Proving Temple's hypothesis for ¹A′, ³A′ and ³A″ in He₂H³⁺ (triangle with sides R and 3R/2 at 120°, R = 1.25 bohr)

Two electrons move in the continuum around fixed nuclei: He(1) is a distance R from H and He(2) is 3R/2 from it, at an angle of 120°, where R = 1.25. In atomic units Ĥ = h₁ + h₂ + 1/r₁₂, with h = −∇²/2 − 2/r_He(1) − 1/r_H − 2/r_He(2). Energies omit the nuclear repulsion, 2/1.25 + 2/1.875 + 4/2.724 ≈ 4.135. The point group is Cs, with He(1) at (1.30, 0, 0), H at (0.22, −0.63, 0) and He(2) at (−1.41, 0.31, 0). In each of the sectors ¹A′ (totally symmetric), ³A′ and ³A″ (transforming like z), the levels are E₀ ≤ E₁ ≤ …, with each multiplet counted once. How much repulsion must a bound on E₁ keep for Temple's inequality to bound E₀?

Bounds are rounded outwards (lower ones and ρ down, upper ones up). Gaps and widths come from the printed numbers, and the gaps are rounded up.

For a normalized ψ of K symmetrized correlated Gaussians, λ = ⟨Ĥ⟩ is an upper bound and r = (Ĥ − λ)ψ is the residual. If λ < ρ ≤ E₁, then (Ĥ − E₀)(Ĥ − ρ) ≥ 0, which gives Temple's E₀ ≥ λ − ‖r‖²/(ρ − λ). Even with half its kinetic energy, h is certified to stay above −6.2. So with T the electrons' kinetic energy and any s > 0, Ĥ + c ≥ (T + s)/2 for c = 12.4 + s/2. Dividing the product by Ĥ + c discounts the residual's short wavelengths, and gives the weighted bound E₀ ≥ λ − μ(ρ + c)/(ρ − λ) for a certified μ ≥ 2⟨r|(T + s)⁻¹|r⟩. Both norms are rounded up far enough to cover the rounding of λ.

The states of h below −0.9 are counted by the eigenvalues above 1 of its Birman–Schwinger kernel. Expanding that in 1518 Sturmians, with a bound on the rest, shows that eigenvalue number 16 is at most 0.972, so there are only 15: 11×a′ + 4×a″. Gaussian orbitals |i⟩ approximate those, and 8×a′ + 4×a″ more, marked °, allow for correlation. Bounds on their residuals prove h ≥ Σ eᵢ|i⟩⟨i| − 0.9(1 − P), where P projects on all 27. These are the main ones used below, with their radius about the centre of charge, their mean inverse distance from each kind of centre (which shows where they sit) and their e:

orbital | √⟨r²⟩ | ⟨1/r_He(1)⟩ | ⟨1/r_H⟩ | ⟨1/r_He(2)⟩ | e
1a′ | 1.36 | 1.72 | 0.98 | 0.52 | −3.653
2a′ | 1.58 | 0.60 | 0.59 | 1.82 | −3.274
3a′ | 1.53 | 0.89 | 1.20 | 0.66 | −2.235
1a″ | 1.93 | 0.58 | 0.63 | 0.49 | −1.807
4a′ | 1.9 | 0.63 | 0.60 | 0.57 | −1.780
5a′ | 2.7 | 0.53 | 0.49 | 0.38 | −1.463
2a″ | 2.5 | 0.48 | 0.46 | 0.53 | −1.351
7a′ | 3.2 | 0.38 | 0.36 | 0.52 | −1.275
3a″ | 2.9 | 0.38 | 0.42 | 0.36 | −1.107
9a′ | 3.5 | 0.38 | 0.46 | 0.33 | −1.041
4a″ | 3.9 | 0.33 | 0.35 | 0.30 | −0.962
15a′° | 2.9 | 0.66 | 0.53 | 0.81 | −0.524
8a″° | 3.0 | 0.57 | 0.65 | 0.46 | −0.353

Without repulsion a configuration has its bare energy, the sum of its e. A state with an electron outside P is only known to lie above −3.653 − 0.9 = −4.553, a ceiling on every bound from these orbitals. Bazley's projection restores part of the repulsion: by Cauchy–Schwarz, 1/r₁₂ is at least the operator that is (Q r₁₂ Q)⁻¹ on a set Q of configurations and 0 elsewhere, so that replacement lowers every level. A bound is set either by an eigenvalue of the matrix inside Q or by something left outside. Q starts from the lowest two configurations. Each later step adds the lowest one outside if that holds the bound down, and otherwise the one that gains most at that step. The first few give a certificate: with their bare energies D on a diagonal and a rounded matrix M ≥ Q r₁₂ Q, completing squares in D + M⁻¹ − x leaves as many negative ones as there are eigenvalues below x. That is done with the exact M⁻¹ and shown rounded, without terms under 0.0005, and rounding M and x can leave it a little below the table's row for the same configurations. The conclusions use each table's last row, and not these short certificates. Each table also shows how far below λ the two bounds on E₀ fall with that ρ, rounded up.

¹A′ has 19·20/2 (a′⊗a′) + 8·9/2 (a″⊗a″) = 226 configurations. With K = 256 (27 s), λ = −6.580292, ‖r‖² = 0.160, s = 2, c = 13.4 and μ = 1.27×10⁻⁵.

added to Q | its bare energy | ρ set by | ρ | ρ − λ | Temple gap | weighted gap
nothing |  | 1a′ 2a′ | −6.927 | −0.346708 | no bound | no bound
(1a′)² | −3.653 − 3.653 = −7.306 | Q's matrix | −6.553 | 0.027292 | 5.87 | 0.003187
1a′ 2a′ | −3.653 − 3.274 = −6.927 | (2a′)² | −6.548 | 0.032292 | 4.96 | 0.002695
(2a′)² | −3.274 − 3.274 = −6.548 | Q's matrix | −6.258 | 0.322292 | 0.497 | 0.000282
1a′ 3a′ | −3.653 − 2.235 = −5.888 | Q's matrix | −6.247 | 0.333292 | 0.481 | 0.000273
1a′ 7a′ | −3.653 − 1.275 = −4.928 | Q's matrix | −6.241 | 0.339292 | 0.472 | 0.000268
1a′ 15a′° | −3.653 − 0.524 = −4.177 | Q's matrix | −6.233 | 0.347292 | 0.461 | 0.000263
all 226 |  | Q's matrix | −6.150 | 0.430292 | 0.372 | 0.000214

In this order it takes one configuration to lift ρ above λ. For the first three, with x = −6.259:

rows of M | rows of M⁻¹, to four decimals | diagonal of D + M⁻¹ − x
1.327  −0.456  0.268 | 0.8283  0.1610  −0.0961 | −0.2187
−0.456  2.035  −0.521 | 0.1610  0.5730  0.1777 | −0.0950
0.268  −0.521  1.437 | −0.0961  0.1777  0.7782 | 0.4892

The quadratic form is about 0.489(v₃ − 0.196v₁ + 0.363v₂)² − 0.238(v₁ − 0.825v₂)² + 0.0020v₂². Outside Q nothing is below 1a′ 3a′ at −5.888, so E₁ ≥ −6.259, against the table's −6.258.

³A′ has 19·18/2 (a′⊗a′) + 8·7/2 (a″⊗a″) = 199 configurations. With K = 256 (24 s), λ = −6.5076629, ‖r‖² = 0.114, s = 2, c = 13.4 and μ = 4.75×10⁻⁶.

added to Q | its bare energy | ρ set by | ρ | ρ − λ | Temple gap | weighted gap
nothing |  | 1a′ 3a′ | −5.888 | 0.6196629 | 0.184 | 0.0000576
1a′ 2a′ | −3.653 − 3.274 = −6.927 | 1a′ 3a′ | −5.888 | 0.6196629 | 0.184 | 0.0000576
1a′ 3a′ | −3.653 − 2.235 = −5.888 | 2a′ 3a′ | −5.509 | 0.9986629 | 0.115 | 0.0000376
2a′ 3a′ | −3.274 − 2.235 = −5.509 | 1a′ 4a′ | −5.433 | 1.0746629 | 0.107 | 0.0000353
1a′ 4a′ | −3.653 − 1.780 = −5.433 | Q's matrix | −5.363 | 1.1446629 | 0.0996 | 0.0000334
1a′ 9a′ | −3.653 − 1.041 = −4.694 | Q's matrix | −5.357 | 1.1506629 | 0.0991 | 0.0000333
3a′ 5a′ | −2.235 − 1.463 = −3.698 | Q's matrix | −5.353 | 1.1546629 | 0.0988 | 0.0000332
all 199 |  | Q's matrix | −5.318 | 1.1896629 | 0.0959 | 0.0000323

Dropping the repulsion already gives ρ > λ. For the first three, with x = −5.363:

rows of M | rows of M⁻¹, to four decimals | diagonal of D + M⁻¹ − x
2.570  −0.171  −0.375 | 0.4012  0.0370  0.0661 | −1.1628
−0.171  1.916  −0.034 | 0.0370  0.5255  0.0138 | 0.0005
−0.375  −0.034  2.296 | 0.0661  0.0138  0.4465 | 0.3005

The quadratic form is about −1.163(v₁ − 0.032v₂ − 0.057v₃)² + 0.304(v₃ + 0.052v₂)² + 0.0008v₂². Outside Q nothing is below 1a′ 4a′ at −5.433, so E₁ ≥ −5.433.

³A″ has 19·8 (a′⊗a″) = 152 configurations. With K = 256 (40 s), λ = −4.97100, ‖r‖² = 0.0861, s = 2, c = 13.4 and μ = 3.75×10⁻⁵.

added to Q | its bare energy | ρ set by | ρ | ρ − λ | Temple gap | weighted gap
nothing |  | 2a′ 1a″ | −5.081 | −0.11000 | no bound | no bound
1a′ 1a″ | −3.653 − 1.807 = −5.460 | Q's matrix | −5.010 | −0.03900 | no bound | no bound
2a′ 1a″ | −3.274 − 1.807 = −5.081 | 1a′ 2a″ | −5.004 | −0.03300 | no bound | no bound
1a′ 2a″ | −3.653 − 1.351 = −5.004 | 1a′ 3a″ | −4.760 | 0.21100 | 0.409 | 0.00154
1a′ 3a″ | −3.653 − 1.107 = −4.760 | Q's matrix | −4.687 | 0.28400 | 0.304 | 0.00116
2a′ 4a″ | −3.274 − 0.962 = −4.236 | Q's matrix | −4.682 | 0.28900 | 0.298 | 0.00114
2a′ 8a″° | −3.274 − 0.353 = −3.627 | Q's matrix | −4.678 | 0.29300 | 0.294 | 0.00112
all 152 |  | Q's matrix | −4.663 | 0.30800 | 0.280 | 0.00107

In this order it takes three configurations to lift ρ above λ. For the first three, with x = −4.689:

rows of M | rows of M⁻¹, to four decimals | diagonal of D + M⁻¹ − x
2.23  −0.07  −0.34 | 0.4580  0.0187  0.0591 | −0.3130
−0.07  2.44  −0.23 | 0.0187  0.4139  0.0375 | 0.0219
−0.34  −0.23  2.71 | 0.0591  0.0375  0.3796 | 0.0646

The quadratic form is about −0.313(v₁ − 0.060v₂ − 0.189v₃)² + 0.0757(v₃ + 0.541v₂)² + 0.0008v₂². Outside Q nothing is below 1a′ 3a″ at −4.760, so E₁ ≥ −4.76.

Below, E₀ is enclosed by λ and the smallest gap. Separate Ritz calculations bound E₁ from above. The width of E₀'s enclosure is given relative to the ionization energy (the ion's ground energy, from a separate trial function, less this level's upper bound: −3.652 + 6.580 = 2.928 for ¹A′, −3.652 + 6.507 = 2.855 for ³A′, −3.652 + 4.971 = 1.319 for ³A″).

sector | leading configurations of E₀ → E₁ (uncertified) | E₀ | width | E₁ | E₁ − E₀
¹A′ | (1a′)² (48%) → (1a′)² (47%) | [−6.580506, −6.580292] | 0.0073% | [−6.15, −6.088] | [0.430, 0.493]
³A′ | 1a′ 2a′ (99%) → 1a′ 3a′ (97%) | [−6.5076952, −6.5076629] | 0.0011% | [−5.318, −5.304] | [1.189, 1.204]
³A″ | 1a′ 1a″ (94%) → 2a′ 1a″ (75%) | [−4.97207, −4.97100] | 0.081% | [−4.663, −4.653] | [0.308, 0.320]

The second Ritz value of ψ's Gaussians, −5.289 in ³A′ and −4.638 in ³A″, is above E₁ and would be a false ρ. The lowest triplet is ³A′, as the same methods give ³A″ ≥ −4.97207.